E⊗e Jahn–Teller model with spin–orbit splitting: fourth level of a sector

A doublet (σz = ±1, σ₊ = σ₋† = |↑⟩⟨↓|) couples to the two circular components a and b of an untruncated vibration. In units of a's quantum,
H = a†a + b†b + 0.25σz + 1.5(aσ₊ + a†σ₋) + 1.5(b†σ₊ + bσ₋).
Enclose the fourth-lowest eigenvalue E among the states that H connects to |0,0,↓⟩ (no quanta in a, none in b).

Bounds are rounded outwards (lower ones down, upper ones up). Gaps come from the printed numbers.

aσ₊ annihilates |0,0,↓⟩, and b†σ₊ and a†σ₋ alternately generate |0,0,↓⟩, |0,1,↑⟩, |1,1,↓⟩, |1,2,↑⟩, |2,2,↓⟩, …. In this chain d(n) = ⟨n|H|n⟩ and β(n) = ⟨n−1|H|n⟩², counting sites from 0.
|j,j,↓⟩: d(2j) = j + j − 0.25 = 2j − 0.25, β(2j) = 2.25j.
|j,j+1,↑⟩: d(2j+1) = j + (j+1) + 0.25 = 2j + 1.25, β(2j+1) = 2.25(j+1).
Thus d = −0.25, 1.25, 1.75, 3.25, 3.75, 5.25, 5.75, 7.25, … and β = 0, 2.25, 2.25, 4.5, 4.5, 6.75, 6.75, 9, ….

For any weight q > 0, a link can lower the energy by at most qψ(n)² + (β/q)ψ(n−1)², by a completed square. So H ≥ diag R, with R(n) = d(n) − q(n) − β(n+1)/q(n+1) and q(0) = 0. For the tail, q(2j) = j and q(2j+1) = j+1 give
R(2j) = 2j − 0.25 − j − 2.25 = j − 2.5,
R(2j+1) = 2j + 1.25 − (j+1) − 2.25 = j − 2.
Beyond site 13, R(n) ≥ R(14) = 4.5 ≥ x = 1.987, so there the pivots of H − x, eliminated inwards by p(n) = d(n) − x − β(n+1)/p(n+1), are at least q(n). From q(14) = 7, rounding down:
p(13): 11.263 − 15.75/7 → 9.013
p(12): 9.763 − 15.75/9.013 → 8.015
p(11): 9.263 − 13.5/8.015 → 7.578
p(10): 7.763 − 13.5/7.578 → 5.981
p(9): 7.263 − 11.25/5.981 → 5.382
p(8): 5.763 − 11.25/5.382 → 3.672
p(7): 5.263 − 9/3.672 → 2.812
p(6): 3.763 − 9/2.812 → 0.562
p(5): 3.263 − 6.75/0.562 → −8.748
p(4): 1.763 + 6.75/8.748 → 2.534
p(3): 1.263 − 4.5/2.534 → −0.513
p(2): −0.237 + 4.5/0.513 → 8.534
p(1): −0.737 − 2.25/8.534 → −1.001
p(0): −2.237 + 2.25/1.001 → 0.01
With three negative pivots, Sylvester's law of inertia allows at most three levels below x, so E ≥ 1.987.

Cutting the chain after site 13 can only raise each level (Ritz). At x = 1.99, rounding up:
p(13): 11.26 → 11.26
p(12): 9.76 − 15.75/11.26 → 8.362
p(11): 9.26 − 13.5/8.362 → 7.646
p(10): 7.76 − 13.5/7.646 → 5.995
p(9): 7.26 − 11.25/5.995 → 5.384
p(8): 5.76 − 11.25/5.384 → 3.671
p(7): 5.26 − 9/3.671 → 2.809
p(6): 3.76 − 9/2.809 → 0.557
p(5): 3.26 − 6.75/0.557 → −8.858
p(4): 1.76 + 6.75/8.858 → 2.523
p(3): 1.26 − 4.5/2.523 → −0.523
p(2): −0.24 + 4.5/0.523 → 8.365
p(1): −0.74 − 2.25/8.365 → −1.008
p(0): −2.24 + 2.25/1.008 → −0.007
Four are negative, so E < 1.99.

Likewise, with more digits and enough sites to converge, for levels 1 to 5:
level | uncoupled | lower | upper
1 | −0.25 | −1.5531 | −1.5530
2 | 1.25 | −0.4139 | −0.4138
3 | 1.75 | 0.8046 | 0.8047
4 | 3.25 | 1.9884 | 1.9885
5 | 3.75 | 2.8458 | 2.8459
Levels 4 and 5 stay at least 0.857 apart.

Levels 3 to 5 have the mean spacing D ≈ 1.02. Each row is a separate certificate, whose pivots keep more digits than the worked ones.
last site kept | lower (pivots) | upper (chain cut there) | gap/D | time
3 | −0.50 (tail) | 5.00 | 5.4 | 3 ms
5 | 0.50 (tail) | 2.83 | 2.3 | 4 ms
7 | 1.50 (tail) | 2.30 | 0.78 | 4 ms
10 | 1.981 | 2.006 | 0.025 | 3 ms
14 | 1.988393 | 1.988428 | 3.4e-5 | 4 ms
17 | 1.988406247 | 1.988406306 | 5.8e-8 | 5 ms
(tail): set by the least R further out.

The uncertified eigenvector's largest weights are 21% on |0,1,↑⟩, 17% on |3,4,↑⟩ and 15% on |3,3,↓⟩, with ⟨a†a⟩ ≈ 1.95, ⟨b†b⟩ ≈ 2.50 and ⟨σz⟩ ≈ 0.090.